Raising a lower bound with cutting planes, one fixed square at a time: 4 electrons in 5 orbitals of fulminic acid with its C–N bond stretched to 2.65 Å

Fulminic acid (CHNO, SMILES C#[N+][O-]), with its C–N bond stretched from 1.15 to 2.65 Å. It lies along z. Bond lengths in Å: N–O 1.18. We keep 4 electrons in 5 localized RHF/cc-pVDZ orbitals, and freeze the other 18. Filled in the mean field: 1 = πx(C–N), 2 = πy(C–N). Empty: 3 = πx*(C–N–O), 4 = πy*(C–N–O), 5 = sp(C).

Let a_p and b_p remove an up and a down electron from orbital p, and E_pq = a_p†a_q + b_p†b_q. Then H = Σ h_pq E_pq + ½ Σ (pq|rs) (E_pq E_rs − δ_qr E_ps) is defined by these rounded integrals, with h_pq = h_qp and (pq|rs) = (qp|rs) = (rs|pq). Any others are set to zero. That can drop small repulsion integrals, apart from their mean field, which we add to h. With that and the rounding, this H is only a model of the active space. Energies are in millihartree.
h11 = −1407, h22 = −1407, h33 = −1060, h44 = −1060, h55 = −1650, h13 = −206, h24 = −206
(11|11) = 412, (11|22) = 377, (11|33) = 301, (11|44) = 284, (11|55) = 460, (22|22) = 412, (22|33) = 284, (22|44) = 301, (22|55) = 460, (33|33) = 491, (33|44) = 454, (33|55) = 282, (44|44) = 491, (44|55) = 282, (55|55) = 696
(12|12) = 17, (13|13) = 120, (14|14) = 8, (15|15) = 30, (23|23) = 8, (24|24) = 120, (25|25) = 30, (34|34) = 18, (35|35) = 9, (45|45) = 9
(11|13) = 79, (11|24) = 67, (22|13) = 67, (22|24) = 79, (33|13) = −105, (33|24) = −94, (44|13) = −94, (44|24) = −105, (55|13) = 124, (55|24) = 124
(12|14) = 6, (12|23) = 6, (12|34) = 8, (13|24) = 104, (14|23) = 8, (14|34) = −6, (15|35) = 14, (23|34) = −6, (25|45) = 14

E₀ is the lowest energy of this finite-basis H for 4 electrons with total spin 0. ⟨H⟩ is linear in the moments γ_pq = ⟨E_pq⟩ and Γ(pq|rs) = ⟨E_pq E_rs⟩ − δ_qr γ_ps, the spin-free one- and two-electron reduced density matrices (RDMs). As H is real, we can take the state to be real, with γ_pq = γ_qp and Γ(pq|rs) = Γ(rs|pq) = Γ(qp|sr). Minimizing ⟨H⟩ over all values of the moments that meet a chosen set of necessary conditions is a semidefinite program, and gives a lower bound (the variational 2-RDM method, or bootstrap).

Our operators are the excitations E_pq, the triplet excitations M_pq = √6 b_p†a_q, the singlet pairs S_pq = b_q a_p + b_p a_q, the triplet pairs T_pq = √6 a_q a_p, the hole pairs S† and T†, and c_p = √2 a_p and c†. The square roots only clear fractions. Averaging a state over all directions of its spin leaves γ and Γ unchanged, so we always do so, for trial states too. Then γ and Γ determine the averages of our operators' products, through ⟨a_p†a_q⟩ = γ_pq/2, ⟨a_p†b_r†b_s a_q⟩ = [2Γ(pq|rs) + Γ(ps|rq)]/6 and ⟨a_p†a_r†a_s a_q⟩ = [Γ(pq|rs) − Γ(ps|rq)]/6, and the same with a and b exchanged.

The N-representability conditions that we impose are:
- Sum rules, two for the number of electrons and one for the total spin: Σ γ_pp = 4, Σ_r Γ(pq|rr) = 3γ_pq and Σ_r Γ(pr|rq) = 0.
- The square O†O has ⟨O†O⟩ ≥ 0 for every real combination O of the operators in a chosen basis, so that their moment matrix ⟨A†B⟩ is positive semidefinite. It has a block for each type of operator, and the constant 1 counts as type E. Complete blocks give the P (S, T), Q (S†, T†) and G (E, M) conditions.

For a cubic operator O, the three-body terms cancel in the anticommutator {O†, O} = O†O + OO†, which we take as its square. So ⟨{O†, O}⟩ ≥ 0 is one more condition on the same moments (Erdahl). Cubic operators in the basis get blocks of their own, with entries ⟨{A†, B}⟩. The blocks Ec and Ma hold the products E_pq c_r (spin 1/2) and M_pq a_r (spin 3/2), and if complete they give the T2 condition. Sc and Ta hold S_pq c_r (spin 1/2) and T_pq a_r (spin 3/2), and give T1. Not all are independent, as S_pq c_r + S_qr c_p + S_rp c_q = 0.

This H is small enough to diagonalize, so we do that first. To make a trial state, we take the main kets of the exact lowest state, and optimize and round their amplitudes. This trial state, which we don't normalize, gives an upper bound. In its kets, pq creates the singlet pair a_p†b_q† + a_q†b_p†, and pp creates a_p†b_p†.
ψ = 50|11 25⟩ + 45|12 35⟩ + 34|22 45⟩ − 28|13 45⟩ − 25|11 45⟩ − 18|25 33⟩ − 16|15 34⟩ − 14|25 44⟩ − 12|33 45⟩ + 11|13 25⟩
Its energy is U ≈ −3534.099. The orbitals hold 1.14, 0.92, 0.57, 0.37 and 1.00 electrons. By the gap we mean U minus the lower bound, and by a gain or loss a rise or fall of the lower bound. We also use E₀ to judge our progress and decide when to stop.

We start with every linear and quadratic operator in the basis. The bound is then −3539.89.

Instead of enlarging the basis, we now add cutting planes: single conditions ⟨{O†, O}⟩ ≥ 0, in which O has up to 4 terms with fixed coefficients. The most violated cut on a few operators is the lowest eigenvector of their moment matrix at the minimizer. We also try 1 − θ times that matrix plus θ times the trial state's, which favours an O that nearly annihilates ψ. The eigenvectors are scaled and rounded to integers.

If the square averages to −v at the minimizer and to s in ψ, then moving the minimizer a fraction v/(v + s) of the way to ψ satisfies the cut. So its gain has the ceiling gap × v/(v + s). At each step we search the cubic operators for small sets that give a violated cut, and shortlist up to ten by cheap estimates that use ψ. We make their cuts for θ = 0, 0.5, 0.8 and 0.95, and discard any that the minimizer satisfies. We try the rest by solving again, and keep the best. Those that we show or work through are picked afterwards: the winner, and a random sample that favours cuts from the same set. Choices are made before rounding, and ties or very near ties are broken arbitrarily. Gains, losses and computed bounds follow from the rounded gaps, so a very small gain or loss shows as zero. Moments, matrix entries, weights and other diagnostics are each rounded from unrounded values, so they can disagree in the last digits, or show as zero when small. Numbers are computed in floating point unless they are called proved. Proved bounds are rounded outwards, and the windows between them come from the printed numbers. By the minimizer we mean the optimal moments, taken near their analytic centre if they aren't unique.

The dual solution is a certificate: it writes ⟨H⟩ as the bound plus nonnegative terms, such as weighted squares. A term's slack is its value in ψ, so the slacks add up to the gap and show where the bound, or ψ, falls short. In a tight certificate, an operator's square can therefore have a large weight only if the operator nearly annihilates ψ. A certificate's split into squares isn't unique, so squares that we quote in different places can come from different splits.

Step 1. The gap is 5.79. We try 26 cuts, and show 6.
Slack in each block or other part of the certificate, leaving out any that rounds to zero: E 4.2, M 0.2, S 0.9, S† 0.3, T 0.2.
Terms with most slack, taking at most one from each block: the square of E44 + 0.98 E33 − 0.56 E24 − 1.4 + … with weight 208 has 1.9; the square of S33 − 0.72 S13 + 0.39 S11 + 0.39 S55 + … with weight 22 has 0.5.
The minimizer has Γ(13|31) = −0.01 (−0.25 in ψ; coefficient 120 in ⟨H⟩, counting every term with this moment) and γ24 = 0.02 (0.10 in ψ; coefficient −412 in ⟨H⟩). For A = M21a3, B = M41a3, C = M12a3 and D = M32a3,
⟨{A†, A}⟩ = 3γ22 − 2Γ(11|22) + Γ(11|33) − Γ(12|21) − Γ(13|31) − 2Γ(22|33) − Γ(23|32) = 0.50
⟨{A†, B}⟩ = 3γ24 − 2Γ(11|24) − Γ(12|41) − Γ(23|34) − 2Γ(24|33) = −0.27, ⟨{B†, B}⟩ = 3γ44 + Γ(11|33) − 2Γ(11|44) − Γ(13|31) − Γ(14|41) − 2Γ(33|44) − Γ(34|43) = 0.30
⟨{A†, C}⟩ = −3Γ(12|12) = 0.70, ⟨{B†, C}⟩ = −3Γ(12|14) = 0.43, ⟨{C†, C}⟩ = 3γ11 − 2Γ(11|22) − 2Γ(11|33) − Γ(12|21) − Γ(13|31) + Γ(22|33) − Γ(23|32) = 1.64
⟨{A†, D}⟩ = −3Γ(12|32) = 0.43, ⟨{B†, D}⟩ = −2Γ(12|34) − Γ(14|32) = −0.05, ⟨{C†, D}⟩ = 3γ13 − Γ(12|23) − 2Γ(13|22) − 3Γ(13|33) = −0.11, ⟨{D†, D}⟩ = 3γ33 − Γ(22|33) − 2Γ(23|32) − 3Γ(33|33) = 0.85
In ψ, these entries are 0.88; −0.08, 1.14; 0.54, 0.65, 1.38; 0.433, −0.31, −0.42, 1.11.
θ | O | ⟨{O†, O}⟩ | in ψ | ceiling | gain
0 | 4A + 3B − 2C − 2D | −9.3 | 9.4 | 2.88 | 0.42
0.5 | 4A − 3C − 2D + 2B | −6.7 | 4.0 | 3.6 | 0.21
0.95 | 5A − 4C − 3D + 2B | −7.6 | 5.7 | 3.3 | 0.10
0.95 | 2 E43c1 + E21c1 + E41c3 | −0.37 | 1.9 | 0.94 | 0.09
0.5 | 3 S11c3 + 2 S22c3 | −4.2 | 5.8 | 2.43 | 0.20
0.8 | S11c4 + S22c4 | −0.20 | 1.0 | 0.97 | 0.03
We keep the square of 4 M21a3 + 3 M41a3 − 2 M12a3 − 2 M32a3.

Step 2. The gap is 5.37. We try 17 cuts, and show 6.
The minimizer has γ22 = 1.13 (0.92 in ψ) and γ44 = 0.42 (0.37 in ψ). For A = S55c4, B = S22c4 and C = S11c4,
⟨{A†, A}⟩ = 8 − 4γ44 − 8γ55 + 4Γ(44|55) + 4Γ(55|55) = −0.194
⟨{A†, B}⟩ = 4Γ(25|25) = −0.182, ⟨{B†, B}⟩ = 8 − 8γ22 − 4γ44 + 4Γ(22|22) + 4Γ(22|44) = 0.74
⟨{A†, C}⟩ = 4Γ(15|15) = −0.072, ⟨{B†, C}⟩ = 4Γ(12|12) = −1.43, ⟨{C†, C}⟩ = 8 − 8γ11 − 4γ44 + 4Γ(11|11) + 4Γ(11|44) = 2.25
In ψ, these entries are 0; 0, 1.32; 0, −0.72, 1.09.
θ | O | ⟨{O†, O}⟩ | in ψ | ceiling | gain
0 | 3A + 2B + C | −4.9 | 3.5 | 3.1 | 0.29
0.5 | 5A + C + B | −7.3 | 1.0 | 4.7 | 0.13
0.8 | 10A + C + B | −24 | 1.0 | 5.2 | 0.09
0.95 | A | −0.19 | 0 | 5.4 | 0.06
0.8 | 3 M12a4 − 3 M21a4 + 2 M32a4 − 2 M41a4 | −2.6 | 4.0 | 2.12 | 0.04
0.5 | 2 S55c3 + S55c1 | −0.85 | 0 | 5.4 | 0.03
We keep the square of 3 S55c4 + 2 S22c4 + S11c4.

Step 3. The gap is 5.08. We try 15 cuts, and show 5.
The minimizer has γ33 = 0.44 (0.57 in ψ) and Γ(34|43) = −0.19 (−0.14 in ψ; coefficient 18 in ⟨H⟩). For A = M33a5 and B = M44a5,
⟨{A†, A}⟩ = 3γ33 − 3Γ(33|33) − Γ(33|55) − 2Γ(35|53) = 0.10
⟨{A†, B}⟩ = −Γ(33|44) − 2Γ(34|43) = 0.19, ⟨{B†, B}⟩ = 3γ44 − 3Γ(44|44) − Γ(44|55) − 2Γ(45|54) = 0.09
In ψ, these entries are 0.1686; 0.1222, 0.163.
θ | O | ⟨{O†, O}⟩ | in ψ | ceiling | gain
0 | A − B | −0.19 | 0.087 | 3.5 | 0.05
0 | 5 M21a3 − 4 M12a3 − 3 M32a3 + 3 M41a3 | −8.1 | 7.3 | 2.67 | 0.07
0.5 | 3 M12a4 − 3 M21a4 + 2 M32a4 − 2 M41a4 | −2.7 | 4.0 | 2.05 | 0.02
0.8 | 10 M51a2 + 6 M53a4 + M12a5 − M21a5 | −5.5 | 1.6 | 3.9 | 0.01
0 | 4 S22c4 + 3 S11c4 + 3 S12c3 + 2 S13c4 | −12 | 23 | 1.74 | 0.03
We keep the square of 5 M21a3 − 4 M12a3 − 3 M32a3 + 3 M41a3.

Step 4. The gap is 5.01. We try 11 cuts, and show 6.
The minimizer has Γ(11|33) = 0.24 (0.48 in ψ) and Γ(11|11) = 0.57 (0.66 in ψ). For A = S11c3, B = S55c3, C = S22c3 and D = S24c3,
⟨{A†, A}⟩ = 8 − 8γ11 − 4γ33 + 4Γ(11|11) + 4Γ(11|33) = 0.40
⟨{A†, B}⟩ = 4Γ(15|15) = −0.22, ⟨{B†, B}⟩ = 8 − 4γ33 − 8γ55 + 4Γ(33|55) + 4Γ(55|55) = 0.060
⟨{A†, C}⟩ = 4Γ(12|12) = −0.80, ⟨{B†, C}⟩ = 4Γ(25|25) = −0.05, ⟨{C†, C}⟩ = 8 − 8γ22 − 4γ33 + 4Γ(22|22) + 4Γ(22|33) = 1.82
⟨{A†, D}⟩ = 4Γ(12|14) = −0.74, ⟨{B†, D}⟩ = 4Γ(25|45) = 0.08, ⟨{C†, D}⟩ = −4γ24 + 4Γ(22|24) + 2Γ(24|33) = 0.50, ⟨{D†, D}⟩ = 4 − 2γ22 − 2γ33 − 2γ44 + Γ(22|33) + 2Γ(22|44) + 2Γ(24|42) + Γ(33|44) = 1.10
In ψ, these entries are 1.147; 0, 0; −0.72, 0, 1.03; −0.87, 0, 0.20, 1.14.
θ | O | ⟨{O†, O}⟩ | in ψ | ceiling | gain
0 | 3A + 2B + C + D | −4.0 | 3.4 | 2.71 | 0.07
0.5 | 2A + 2B + C + D | −2.0 | 0.80 | 3.6 | 0.11
0.8 | 5B + 2A + C + D | −3.2 | 0.80 | 4.0 | 0.02
0.5 | 3 S55c2 + 3 S55c4 + S11c2 + S11c4 | −5.3 | 0.85 | 4.3 | 0.02
0.5 | 5 S55c3 + 2 S11c3 + S22c3 | −3.1 | 2.7 | 2.68 | 0.02
0.95 | S55c2 + S55c4 | −0.34 | 0 | 5.0 | 0.01
We keep the square of 2 S11c3 + 2 S55c3 + S22c3 + S24c3.

Step 5. The gap is 4.90. We try 12 cuts, and show 6.
The minimizer has γ33 = 0.44 (0.57 in ψ) and Γ(14|32) = −0.11 (−0.27 in ψ; coefficient 16 in ⟨H⟩). For A = M34a5, B = M43a5 and C = M12a5,
⟨{A†, A}⟩ = 3γ33 − 2Γ(33|44) − 2Γ(33|55) − Γ(34|43) − Γ(35|53) + Γ(44|55) − Γ(45|54) = 0.089
⟨{A†, B}⟩ = −3Γ(34|34) = −0.265, ⟨{B†, B}⟩ = 3γ44 − 2Γ(33|44) + Γ(33|55) − Γ(34|43) − Γ(35|53) − 2Γ(44|55) − Γ(45|54) = 0.077
⟨{A†, C}⟩ = −Γ(12|43) − 2Γ(13|42) = −0.24, ⟨{B†, C}⟩ = −Γ(12|34) − 2Γ(14|32) = 0.032, ⟨{C†, C}⟩ = 3γ11 − 2Γ(11|22) − 2Γ(11|55) − Γ(12|21) − Γ(15|51) + Γ(22|55) − Γ(25|52) = 0.49
In ψ, these entries are 0.204; −0.1603, 0.204; −0.073, 0.244, 0.816.
θ | O | ⟨{O†, O}⟩ | in ψ | ceiling | gain
0 | 3A + 3B + C | −4.0 | 2.6 | 3.0 | 0.11
0.5 | A + B | −0.36 | 0.087 | 3.9 | 0.14
0.8 | 5B + 4A − C | −5.2 | 0.91 | 4.2 | 0.09
0.95 | 4B + 3A − C | −2.7 | 0.55 | 4.1 | 0.07
0 | 5 M11a2 + 3 M11a4 − 2 M12a3 + 2 M42a4 | −9.4 | 5.1 | 3.2 | 0.08
0.95 | M33a5 − M44a5 | −0.35 | 0.087 | 3.9 | 0.11
We keep the square of M34a5 + M43a5. To see why M34a5 and M43a5 go together, note that M34a5|25 44⟩ = −M43a5|25 33⟩. These kets have amplitudes −14 and −18 in ψ, so they cancel in M34a5 + 0.78 M43a5. Its square averages to 0.078 in ψ, against 0.20 for M34a5 alone.

Step 6. The gap is 4.76. We try 15 cuts, and show 5.
The minimizer has Γ(12|41) = 0.57 (0.34 in ψ; coefficient 12 in ⟨H⟩) and γ11 = 1.03 (1.14 in ψ). For A = M11a2, B = M11a4, C = M21a3 and D = M42a4,
⟨{A†, A}⟩ = 3γ11 − 3Γ(11|11) − Γ(11|22) − 2Γ(12|21) = 0.650
⟨{A†, B}⟩ = −Γ(11|24) − 2Γ(12|41) = −1.007, ⟨{B†, B}⟩ = 3γ11 − 3Γ(11|11) − Γ(11|44) − 2Γ(14|41) = 1.84
⟨{A†, C}⟩ = −3Γ(12|32) = 0.425, ⟨{B†, C}⟩ = −2Γ(12|34) − Γ(14|32) = −0.134, ⟨{C†, C}⟩ = 3γ22 − 2Γ(11|22) + Γ(11|33) − Γ(12|21) − Γ(13|31) − 2Γ(22|33) − Γ(23|32) = 0.603
⟨{A†, D}⟩ = Γ(11|44) + 2Γ(14|41) = 0.16, ⟨{B†, D}⟩ = −Γ(11|24) − 2Γ(12|41) = −1.007, ⟨{C†, D}⟩ = 0, ⟨{D†, D}⟩ = 3γ44 − Γ(22|44) − 2Γ(24|42) − 3Γ(44|44) = 0.95
In ψ, these entries are 0.454; −0.574, 1.14; 0.433, −0.31, 0.88; 0.29, −0.57, 0, 0.99.
θ | O | ⟨{O†, O}⟩ | in ψ | ceiling | gain
0 | 4A + 3B − 2C + 2D | −5.7 | 5.8 | 2.36 | 0.05
0.5 | 3A + 2B − C + D | −2.4 | 1.7 | 2.79 | 0.03
0.8 | 5A + 2B − 2C | −1.5 | 1.8 | 2.16 | 0.00
0 | 2 M21a5 + 2 M43a5 − M23a5 | −1.7 | 2.6 | 1.88 | 0.01
0 | M33a5 − M44a5 | −0.21 | 0.087 | 3.4 | 0.04
We keep the square of 4 M11a2 + 3 M11a4 − 2 M21a3 + 2 M42a4.

Step 7. The gap is 4.71. We try 18 cuts, and show 8.
The minimizer has Γ(22|22) = 0.50 (0.25 in ψ) and Γ(12|41) = 0.55 (0.34 in ψ; coefficient 12 in ⟨H⟩). For A = M11a4, B = M22a4, C = M42a4 and D = M31a4,
⟨{A†, A}⟩ = 3γ11 − 3Γ(11|11) − Γ(11|44) − 2Γ(14|41) = 1.853
⟨{A†, B}⟩ = −Γ(11|22) − 2Γ(12|21) = −1.167, ⟨{B†, B}⟩ = 3γ22 − 3Γ(22|22) − Γ(22|44) − 2Γ(24|42) = 1.69
⟨{A†, C}⟩ = −Γ(11|24) − 2Γ(12|41) = −0.962, ⟨{B†, C}⟩ = 3γ24 − 3Γ(22|24) − 3Γ(24|44) = −0.016, ⟨{C†, C}⟩ = 3γ44 − Γ(22|44) − 2Γ(24|42) − 3Γ(44|44) = 0.862
⟨{A†, D}⟩ = 3γ13 − 3Γ(11|13) − 2Γ(13|44) − Γ(14|43) = −0.0996, ⟨{B†, D}⟩ = −2Γ(12|23) − Γ(13|22) = −0.885, ⟨{C†, D}⟩ = −2Γ(12|43) − Γ(13|42) = 0.234, ⟨{D†, D}⟩ = 3γ33 − 2Γ(11|33) + Γ(11|44) − Γ(13|31) − Γ(14|41) − 2Γ(33|44) − Γ(34|43) = 1.262
In ψ, these entries are 1.142; −0.9734, 2.01; −0.574, 0.010, 0.99; 0.082, −0.973, 0.266, 1.095.
θ | O | ⟨{O†, O}⟩ | in ψ | ceiling | gain
0 | 5A + 5B + 4C + 3D | −7.7 | 13 | 1.75 | 0.07
0.5 | 3A + 3B + 2D + 2C | −2.3 | 3.9 | 1.75 | 0.06
0.8 | 5A + 4B + 3D + 3C | −3.5 | 7.5 | 1.50 | 0.04
0.95 | 4A + 3B + 2D + 2C | −0.58 | 4.0 | 0.60 | 0.00
0.8 | 3 M34a5 + M12a5 − M14a5 − M32a5 | −1.5 | 0.16 | 4.3 | 0.04
0 | 3 M34a5 + 2 M12a5 − M14a5 | −1.9 | 2.2 | 2.18 | 0.01
0.8 | M33a5 − M44a5 | −0.14 | 0.087 | 2.90 | 0.02
0.8 | 4 S13c2 − 3 S34c1 − S11c4 − S23c1 | −2.3 | 2.4 | 2.30 | 0.03
We keep the square of 5 M11a4 + 5 M22a4 + 4 M42a4 + 3 M31a4.

Step 8. The gap is 4.64. We try 19 cuts, and show 6.
The minimizer has Γ(33|55) = 0.35 (0.57 in ψ) and Γ(13|42) = 0.27 (0.14 in ψ; coefficient 208 in ⟨H⟩). For A = M43a5, B = M21a5 and C = M23a5,
⟨{A†, A}⟩ = 3γ44 − 2Γ(33|44) + Γ(33|55) − Γ(34|43) − Γ(35|53) − 2Γ(44|55) − Γ(45|54) = 0.126
⟨{A†, B}⟩ = −Γ(12|43) − 2Γ(13|42) = −0.26, ⟨{B†, B}⟩ = 3γ22 − 2Γ(11|22) + Γ(11|55) − Γ(12|21) − Γ(15|51) − 2Γ(22|55) − Γ(25|52) = 0.78
⟨{A†, C}⟩ = 3γ24 − Γ(23|34) − 2Γ(24|33) − 2Γ(24|55) − Γ(25|54) = 0.285, ⟨{B†, C}⟩ = −Γ(12|23) − 2Γ(13|22) + Γ(13|55) − Γ(15|53) = 0.337, ⟨{C†, C}⟩ = 3γ22 − 2Γ(22|33) − 2Γ(22|55) − Γ(23|32) − Γ(25|52) + Γ(33|55) − Γ(35|53) = 0.80
In ψ, these entries are 0.20; −0.07, 0.82; 0.125, 0.20, 0.46.
θ | O | ⟨{O†, O}⟩ | in ψ | ceiling | gain
0 | 2A + B − C | −0.77 | 0.90 | 2.14 | 0.02
0.5 | 5A + 2B − 2C | −4.1 | 4.6 | 2.19 | 0.03
0.8 | 3A − 2C + B | −1.2 | 1.7 | 1.92 | 0.02
0 | 12 E25c5 − 4 E55c2 + 3 E22c2 + 2 E11c2 | −7.4 | 6.8 | 2.42 | 0.03
0.8 | 7 M31a2 − 5 M32a3 + 3 M31a4 + 2 M33a4 | −11 | 3.6 | 3.5 | 0.03
0.8 | 2 M51a2 + M53a4 | −0.60 | 0.065 | 4.2 | 0.02
We keep the square of 5 M43a5 + 2 M21a5 − 2 M23a5.

Step 9. The gap is 4.61. We try 15 cuts, and show 5.
The minimizer has Γ(44|44) = 0.09 (0.04 in ψ) and γ33 = 0.45 (0.57 in ψ). For A = M44a5, B = M33a5 and C = M24a5,
⟨{A†, A}⟩ = 3γ44 − 3Γ(44|44) − Γ(44|55) − 2Γ(45|54) = 0.10
⟨{A†, B}⟩ = −Γ(33|44) − 2Γ(34|43) = 0.161, ⟨{B†, B}⟩ = 3γ33 − 3Γ(33|33) − Γ(33|55) − 2Γ(35|53) = 0.12
⟨{A†, C}⟩ = 3γ24 − 3Γ(24|44) − 2Γ(24|55) − Γ(25|54) = 0.336, ⟨{B†, C}⟩ = −2Γ(23|34) − Γ(24|33) = 0.18, ⟨{C†, C}⟩ = 3γ22 − 2Γ(22|44) − 2Γ(22|55) − Γ(24|42) − Γ(25|52) + Γ(44|55) − Γ(45|54) = 1.11
In ψ, these entries are 0.163; 0.1222, 0.1686; 0.229, 0.116, 0.726.
θ | O | ⟨{O†, O}⟩ | in ψ | ceiling | gain
0 | 5A − 3B − C | −2.4 | 1.1 | 3.2 | 0.01
0.5 | 4A − 3B − C | −1.7 | 0.78 | 3.2 | 0.01
0 | 3 M51a2 + 3 M53a4 − 2 M51a4 | −3.0 | 0.49 | 4.0 | 0.03
0.8 | 4 M51a2 + 3 M53a4 + M52a3 | −2.9 | 0.29 | 4.2 | 0.02
0.8 | 4 M51a4 − 3 M53a4 | −1.5 | 0.55 | 3.4 | 0.01
We keep the square of 3 M51a2 + 3 M53a4 − 2 M51a4. Note that (M51a4)†|12 35⟩ = (M53a4)†|11 25⟩ and (M51a4)†|13 25⟩ = −(M53a4)†|11 25⟩. In ψ, |12 35⟩, |13 25⟩ and |11 25⟩ have amplitudes 45, 11 and 50, so they cancel in the adjoint of M51a4 − 0.68 M53a4. Its square averages to 0.035 in ψ, against 0.47 for M51a4 alone.

Step 10. The gap is 4.58. We try 15 cuts, and show 6.
The minimizer has Γ(12|34) = 0.08 (0.29 in ψ; coefficient 16 in ⟨H⟩) and Γ(15|51) = −0.19 (−0.47 in ψ; coefficient 30 in ⟨H⟩). For A = M43a5, B = M12a5 and C = M21a5,
⟨{A†, A}⟩ = 3γ44 − 2Γ(33|44) + Γ(33|55) − Γ(34|43) − Γ(35|53) − 2Γ(44|55) − Γ(45|54) = 0.115
⟨{A†, B}⟩ = −Γ(12|34) − 2Γ(14|32) = 0.16, ⟨{B†, B}⟩ = 3γ11 − 2Γ(11|22) − 2Γ(11|55) − Γ(12|21) − Γ(15|51) + Γ(22|55) − Γ(25|52) = 0.97
⟨{A†, C}⟩ = −Γ(12|43) − 2Γ(13|42) = −0.139, ⟨{B†, C}⟩ = −3Γ(12|12) = 0.81, ⟨{C†, C}⟩ = 3γ22 − 2Γ(11|22) + Γ(11|55) − Γ(12|21) − Γ(15|51) − 2Γ(22|55) − Γ(25|52) = 0.85
In ψ, these entries are 0.204; 0.244, 0.816; −0.073, 0.54, 0.816.
θ | O | ⟨{O†, O}⟩ | in ψ | ceiling | gain
0 | 3A − 2B + 2C | −1.8 | 0.24 | 4.0 | 0.06
0.8 | 7A − 5B + 4C | −7.9 | 0.68 | 4.2 | 0.05
0.95 | 8A − 5B + 4C | −8.9 | 0.72 | 4.2 | 0.05
0 | M12a5 − M21a5 + M34a5 | −0.20 | 0.12 | 2.86 | 0.01
0.5 | S11c4 − S13c2 + S22c4 | −0.21 | 1.0 | 0.79 | 0.01
0.8 | 2 S55c1 + S55c3 | −0.31 | 0 | 4.6 | 0.00
We keep the square of 3 M43a5 − 2 M12a5 + 2 M21a5. Note that M21a5|11 45⟩ = −M12a5|22 45⟩. These kets have amplitudes −25 and 34 in ψ, so they cancel in M21a5 − 0.74 M12a5. Its square averages to 0.46 in ψ, against 0.82 for M21a5 alone.

Step 11. The gap is 4.52. We try 13 cuts, and show 6.
The minimizer has Γ(13|55) = −0.02 (0.08 in ψ; coefficient 248 in ⟨H⟩) and Γ(15|51) = −0.20 (−0.47 in ψ; coefficient 30 in ⟨H⟩). For A = M51a4 and B = M53a4,
⟨{A†, A}⟩ = 3γ55 + Γ(11|44) − 2Γ(11|55) − Γ(14|41) − Γ(15|51) − 2Γ(44|55) − Γ(45|54) = 0.586
⟨{A†, B}⟩ = Γ(13|44) − 2Γ(13|55) − Γ(14|43) − Γ(15|53) = 0.832, ⟨{B†, B}⟩ = 3γ55 + Γ(33|44) − 2Γ(33|55) − Γ(34|43) − Γ(35|53) − 2Γ(44|55) − Γ(45|54) = 1.00
In ψ, these entries are 0.471; 0.604, 0.834.
θ | O | ⟨{O†, O}⟩ | in ψ | ceiling | gain
0 | 4A − 3B | −1.6 | 0.55 | 3.4 | 0.02
0.5 | 3 E12c2 + 3 E34c2 + E12c4 | −0.20 | 5.9 | 0.15 | 0.00
0.8 | 4 E43c1 + 3 E21c1 + E21c3 + E41c3 | −0.33 | 8.2 | 0.17 | 0.00
0.5 | 5 M21a2 − 4 M22a3 + 2 M12a4 − 2 M31a3 | −5.8 | 8.7 | 1.81 | 0.03
0 | 3 M33a5 − 2 M44a5 | −0.69 | 0.70 | 2.24 | 0.02
0 | 3 S22c4 + 2 S55c4 + S11c4 + S13c4 | −1.5 | 5.7 | 0.94 | 0.02
We keep the square of 5 M21a2 − 4 M22a3 + 2 M12a4 − 2 M31a3.

Steps 12 to 14, showing only what we keep:
step | gap | θ | O | ⟨{O†, O}⟩ | in ψ | ceiling | gain
12 | 4.49 | 0 | 5 M12a4 − 3 M21a4 + 3 M32a4 − 3 M41a4 | −5.0 | 14 | 1.18 | 0.03
13 | 4.46 | 0 | 4 M34a5 + 2 M12a5 − 2 M21a5 − M32a5 | −2.2 | 0.78 | 3.3 | 0.05
14 | 4.41 | 0 | M33a5 − M44a5 | −0.13 | 0.087 | 2.64 | 0.02

With 14 cuts, the bound is −3538.49 and the gap is 4.39. We stop here, because our limited search finds no candidate that gains much, though a wider one might. These are the cuts' weights in the final certificate, and what each is now worth:
step | gain when added | weight now | loss if removed now
1 | 0.42 | 0 | 0.00
2 | 0.29 | 0.077 | 0.16
3 | 0.07 | 0.0042 | 0.01
4 | 0.11 | 0.22 | 0.39
5 | 0.14 | 0.31 | 0.04
6 | 0.05 | 0.043 | 0.16
7 | 0.07 | 0 | 0.00
8 | 0.03 | 0 | 0.00
9 | 0.03 | 0.080 | 0.18
10 | 0.06 | 0.084 | 0.10
11 | 0.03 | 0.011 | 0.04
12 | 0.03 | 0.015 | 0.08
13 | 0.05 | 0.029 | 0.04
14 | 0.02 | 0.22 | 0.02
Putting the cuts' terms into the basis instead (34 more operators), so that the solver can choose the coefficients, leaves a gap of 4.01.

Completing every cubic block would leave a gap of 2.532.

The sum-of-squares certificate for the conditions that we chose, rounded to rational numbers and verified in exact arithmetic, proves E₀ ≥ −3538.49.

With the trial state, we have proved −3538.49 ≤ E₀ ≤ −3534.09, a window of 4.40. Our earlier diagonalization gave E₀ ≈ −3534.12, so the lower bound is off by 4.37 and the upper by 0.03.